Is Seidl's plan optimal for four electrons with a softened Coulomb repulsion?

On a continuous line, the unit cells from x = 0 to 9 have constant densities ρ = A 0.2, B 0.75, C 0.75, D 0.5, E 0.45, F 0.45, G 0.35, H 0.25, J 0.3. Pairs at distance d repel with w = 1/√(d² + 4). V is the least mean repulsion of any plan, a joint distribution of the 4 positions with density ρ.

Bounds on V are rounded outwards (lower ones down, upper ones up), and percentages come from the printed numbers. Numbers after “at least” are rounded down, and those after “within” up, as is the constant κ.

With ∫xρ = 16.05 and ∫x²ρ ≈ 86.133, the mean d² of a pair is at most (2/3)(86.133 − 257.603/4) ≈ 14.49, which would need a fixed centre of mass. As w is falling and convex in d², V ≥ 1.395.

The running totals of ρ are 0.2, 0.95, 1.7, 2.2, 2.65, 3.1, 3.45, 3.7, 4. Seidl's plan puts particles where they reach t, t + 1, t + 2 and t + 3, for t uniform in (0, 1), moving linearly through
t | positions | repulsion, at the unrounded positions
0 | 0, 2.07, 3.6, 5.78 | 1.726
0.1 | 0.5, 2.2, 3.8, 6 | 1.771
0.2 | 1, 2.33, 4, 6.29 | 1.809
0.45 | 1.33, 2.67, 4.56, 7 | 1.736
0.65 | 1.6, 2.93, 5, 7.8 | 1.651
0.7 | 1.67, 3, 5.11, 8 | 1.632
0.95 | 2, 3.5, 5.67, 8.83 | 1.562
1 | 2.07, 3.6, 5.78, 9 | 1.548
Integrating over t gives V ≤ 1.694248. The plan would be optimal if w were convex in d, but w is concave below d ≈ 1.41. The tangent at d = 2.55 stays under w down to 0, and using it on that stretch makes w convex and gives V ≥ 1.674090. The two differ because neighbours come within 1.34.

A plan on cell centres becomes a continuous one, with the same distances, when all particles slide together across their cells. This one gives V ≤ 1.712:
probability | cells | d | repulsion, rounded
0.1 | ACDF | 2, 3, 5, 1, 3, 2 | 0.3536 + 0.2774 + 0.1857 + 0.4472 + 0.2774 + 0.3536 = 1.8949
0.1 | ACDG | 2, 3, 6, 1, 4, 3 | 0.3536 + 0.2774 + 0.1581 + 0.4472 + 0.2236 + 0.2774 = 1.7373
0.25 | BCEG | 1, 3, 5, 2, 4, 2 | 0.4472 + 0.2774 + 0.1857 + 0.3536 + 0.2236 + 0.3536 = 1.8411
0.2 | BCEH | 1, 3, 6, 2, 5, 3 | 0.4472 + 0.2774 + 0.1581 + 0.3536 + 0.1857 + 0.2774 = 1.6994
0.3 | BDFJ | 2, 4, 7, 2, 5, 3 | 0.3536 + 0.2236 + 0.1374 + 0.3536 + 0.1857 + 0.2774 = 1.5313
0.05 | CCFH | 0, 3, 5, 3, 5, 2 | 0.5000 + 0.2774 + 0.1857 + 0.2774 + 0.1857 + 0.3536 = 1.7798

For a lower bound, take any plan and round each coordinate up or down at random, independently and without bias, to a mesh of spacing h. That adds a variance of h²/6 on average, so if w″ ≤ κ the repulsion rises by at most κh²/6 for each pair, or κh² in all. Here w″ peaks at d² = 6, and κ = 0.0253 suffices. Whatever the plan, each cell's weight goes equally to its ends, giving node occupations m. So for any potential u on the nodes, the rounded plan costs at least the mesh bound, Σmu + min(repulsion − Σu), minimized over all their configurations. For h = 1, with an optimal u rounded:
x = 0, 1, 2, 3, 4, 5, 6, 7, 8, 9: m = 0.1, 0.475, 0.75, 0.625, 0.475, 0.45, 0.4, 0.3, 0.275, 0.15; u = 0.135, 0.309, 0.477, 0.531, 0.541, 0.47, 0.394, 0.237, 0.102, 0
Rounded down, Σmu is 1.5751 and the minimum is 0.1186, with particles at 2, 2, 5 and 7.

Finer meshes, with upper bounds from sliding plans across cells of side h (the best of which stands for V in gap/V), give
h | nodes | mesh bound | κh², rounded up | V ≥ | V ≤ | gap/V | time
1 | 10 | 1.693 | 0.026 | 1.667 | 1.712 | 2.7% | 0.01 s
1/2 | 19 | 1.6927 | 0.0064 | 1.6863 | 1.6990 | 0.75% | 0.02 s
1/4 | 37 | 1.6935 | 0.0016 | 1.6919 | 1.6951 | 0.19% | 0.1 s
1/8 | 73 | 1.69358 | 0.00040 | 1.69318 | 1.69397 | 0.047% | 1 s
1/16 | 145 | 1.693585 | 0.000099 | 1.693486 | 1.693715 | 0.014% | 14 s

In the finest mesh plan, particles can coincide, and the centre of mass has variance 0.37, against 0.40 in Seidl's. A particle's mean distance to its nearest neighbour, by its cell, is (uncertified)
cell | A | B | C | D | E | F | G | H | J
Seidl's plan | 1.70 | 1.36 | 1.40 | 1.50 | 1.87 | 2.15 | 2.33 | 2.67 | 3.06
mesh plan | 1.81 | 1.43 | 1.21 | 1.52 | 1.91 | 2.15 | 2.33 | 2.67 | 3.06

The best of these bounds are 1.693486 ≤ V ≤ 1.693715, so Seidl's plan is too high by at least 0.031%. Changing the range in w = 1/√(d² + s), and taking the better of the mesh h = 1/8 and the bounds from Seidl's plan:
s | V ≥ | V ≤ | Seidl's plan | which is
0.25 | 2.2444 | 2.2445 | 2.2445 | optimal, as the tangent at d = 0.64 leaves w unchanged at all its distances
1 | 2.0745 | 2.0746 | 2.0746 | optimal, as the tangent at d = 1.28 leaves w unchanged at all its distances
9 | 1.38651 | 1.38684 | 1.39145 | too high by at least 0.33%
36 | 0.86553 | 0.86562 | 0.87044 | too high by at least 0.55%